The equation of state of the spinless t–V model on the chain of edge-sharing hexagons

Spinless fermions move on an infinite one-dimensional lattice with sites A, B, C and D in each cell. Each cell's bonds, with the far end's cell offset in brackets, are of two types:
  α (legs): A–B, C–D, B–A(1), D–C(1)
  β (rungs): A–C
Coordination numbers are 3 for A and C, and 2 for B and D.

  H = Σ_bonds [−t T_ij + V n_i n_j],

with T_ij = c†_i c_j + h.c. and n_i = c†_i c_i. Here t = 1 and V = 1.5. Let e(n) be the ground-state energy per site at n fermions per site. What do bounds on it prove about the chemical potential, the charge gap at n = 3/4 and phase separation?

Bounds are rounded outwards (lower ones down, upper ones up), and the lines' intercepts down. Percentages come from the printed numbers.

Lower bounds come from Anderson's argument. In a symmetry-averaged state equivalent terms have equal means, so one cell of H − μ Σ n_i has the same mean as any cluster operator h with the same total coefficient for each type of term. That mean is at least the lowest level of h over all particle numbers. The equivalent sites are A ~ C and B ~ D. The coefficients are optimized on the sites A0 B0 C0 D0 A1 C1, and then on A0 B0 C0 D0 A1 B1 C1 D1 A2 B2 C2 D2 A3, in 3 s a point. Sites are named by position, so B1 is site B of cell 1. Upper bounds are from matrix-product states of bond dimension up to 56. The gap between the two is given relative to the energy that the upper bound gains over uncorrelated sites, filled at random.

At n = 3/4, with sites numbered from 1 as listed, the coefficients on six sites, at μ = 5.31, round to
  h = −4(T_12 + T_25 + T_34 + T_46)/4 − (T_13 + T_56)/2 + 6(n_1 n_2 + n_2 n_5 + n_3 n_4 + n_4 n_6)/4 + 1.5(n_1 n_3 + n_5 n_6)/2 − 10.62(n_1 + n_3 + n_5 + n_6)/4 − 10.62(n_2 + n_4)/2.
With 0, 1, 2, … fermions the lowest levels are about 0.00, −6.01, −11.85, −13.78, −14.490, −14.489, −13.74. The proved minimum gives e ≥ [−14.4900 + 5.31 × 3]/4 = 0.3600.

The table's other lower bounds, including all those on 13 sites, come from separate certificates that are not shown. Unless stated otherwise, what follows uses the better lower bound in each row. Each certificate holds at every density, as a line of slope μ below e(n).
n | lower bound, 6 sites | lower bound, 13 sites | upper bound | uncorrelated sites | gap | the better bound's line
1/8 | −0.3203 | −0.3001 | −0.2931 | 0.0293 | 2.2% | −0.0491 − 2.008n
1/4 | −0.5331 | −0.4807 | −0.4625 | 0.1172 | 3.1% | −0.2135 − 1.069n
3/8 | −0.6945 | −0.5516 | −0.5236 | 0.2637 | 3.6% | −0.552 + 0.001n
1/2 | −0.6199 | −0.4634 | −0.4373 | 0.4688 | 2.9% | −1.1729 + 1.419n
7/12 | −0.3691 | −0.2840 | −0.2671 | 0.6380 | 1.9% | −1.9897 + 2.924n
5/8 | −0.1921 | −0.1494 | −0.1346 | 0.7324 | 1.7% | −2.3532 + 3.526n
3/4 | 0.3600 | 0.3687 | 0.3702 | 1.0547 | 0.22% | −3.1061 + 4.633n
5/6 | 0.8027 | 0.8183 | 0.8259 | 1.3021 | 1.6% | −3.9042 + 5.667n
7/8 | 1.0489 | 1.0662 | 1.0717 | 1.4355 | 1.5% | −4.3037 + 6.137n
Exactly, e(0) = 0 and e(1) = 1.875.

Since e is convex, its slopes on either side of n lie between those of any chords to a lower and a higher density. The best chords give:
  n = 1/8: μ ≥ (−0.3001 − 0)/0.125 ≥ −2.41 and μ ≤ (−0.4625 + 0.3001)/0.125 ≤ −1.29
  n = 1/4: μ ≥ (−0.4807 + 0.2931)/0.125 ≥ −1.51 and μ ≤ (−0.5236 + 0.4807)/0.125 ≤ −0.34
  n = 3/8: μ ≥ (−0.5516 + 0.4625)/0.125 ≥ −0.72 and μ ≤ (−0.4373 + 0.5516)/0.125 ≤ 0.92
  n = 1/2: μ ≥ (−0.4634 + 0.5236)/0.125 ≥ 0.48 and μ ≤ (−0.2671 + 0.4634)/(1/12) ≤ 2.36
  n = 7/12: μ ≥ (−0.2840 + 0.4373)/(1/12) ≥ 1.83 and μ ≤ (−0.1346 + 0.2840)/(1/24) ≤ 3.59
  n = 5/8: μ ≥ (−0.1494 + 0.2671)/(1/24) ≥ 2.82 and μ ≤ (0.3702 + 0.1494)/0.125 ≤ 4.16
  n = 3/4: μ ≥ (0.3687 + 0.1346)/0.125 ≥ 4.02 and μ ≤ (0.8259 − 0.3687)/(1/12) ≤ 5.49
  n = 5/6: μ ≥ (0.8183 − 0.3702)/(1/12) ≥ 5.37 and μ ≤ (1.0717 − 0.8183)/(1/24) ≤ 6.09
  n = 7/8: μ ≥ (1.0662 − 0.8259)/(1/24) ≥ 5.76 and μ ≤ (1.875 − 1.0662)/0.125 ≤ 6.48
The charge gap at n = 3/4, the jump of the slope, is at most 5.49 − 4.02 = 1.47. Chords cannot show that it is positive.

If two densities coexist, e is linear between them. That rules out these pairs, and any that enclose them:
  0 and 1/4: mixed with weights 1/2 and 1/2, they have energy at least −0.2404, but e(1/8) ≤ −0.2931;
  1/8 and 3/8: mixed with weights 1/2 and 1/2, they have energy at least −0.4259, but e(1/4) ≤ −0.4625;
  1/4 and 1/2: mixed with weights 1/2 and 1/2, they have energy at least −0.4721, but e(3/8) ≤ −0.5236;
  3/8 and 7/12: mixed with weights 2/5 and 3/5, they have energy at least −0.3911, but e(1/2) ≤ −0.4373;
  1/2 and 5/8: mixed with weights 1/3 and 2/3, they have energy at least −0.2541, but e(7/12) ≤ −0.2671;
  7/12 and 3/4: mixed with weights 3/4 and 1/4, they have energy at least −0.1209, but e(5/8) ≤ −0.1346;
  5/8 and 5/6: mixed with weights 2/5 and 3/5, they have energy at least 0.4312, but e(3/4) ≤ 0.3702;
  3/4 and 7/8: mixed with weights 1/3 and 2/3, they have energy at least 0.8337, but e(5/6) ≤ 0.8259;
  5/6 and 1: mixed with weights 3/4 and 1/4, they have energy at least 1.0824, but e(7/8) ≤ 1.0717.

At a given μ the density minimizes e − μn. A line a + sn and a trial value Φ of e − μn then require a + (s − μ)n ≤ Φ.
  At μ = −0.5 the state with n = 1/4 reaches −0.3375, so n ≥ (−0.3375 + 0.2135)/(−1.069 + 0.5) ≥ 0.21 and n ≤ (−0.3375 + 0.5520)/(0.001 + 0.5) ≤ 0.43.
  At μ = 1 the state with n = 1/2 reaches −0.9373, so n ≥ (−0.9373 + 0.5520)/(0.001 − 1) ≥ 0.38 and n ≤ (−0.9373 + 1.9897)/(2.924 − 1) ≤ 0.55.
  At μ = 3 the state with n = 7/12 reaches −2.0171, so n ≥ (−2.0171 + 1.1729)/(1.419 − 3) ≥ 0.53 and n ≤ (−2.0171 + 2.3532)/(3.526 − 3) ≤ 0.64.
  At μ = 4.5 the state with n = 3/4 reaches −3.0048, so n ≥ (−3.0048 + 2.3532)/(3.526 − 4.5) ≥ 0.66 and n ≤ (−3.0048 + 3.1061)/(4.633 − 4.5) ≤ 0.77.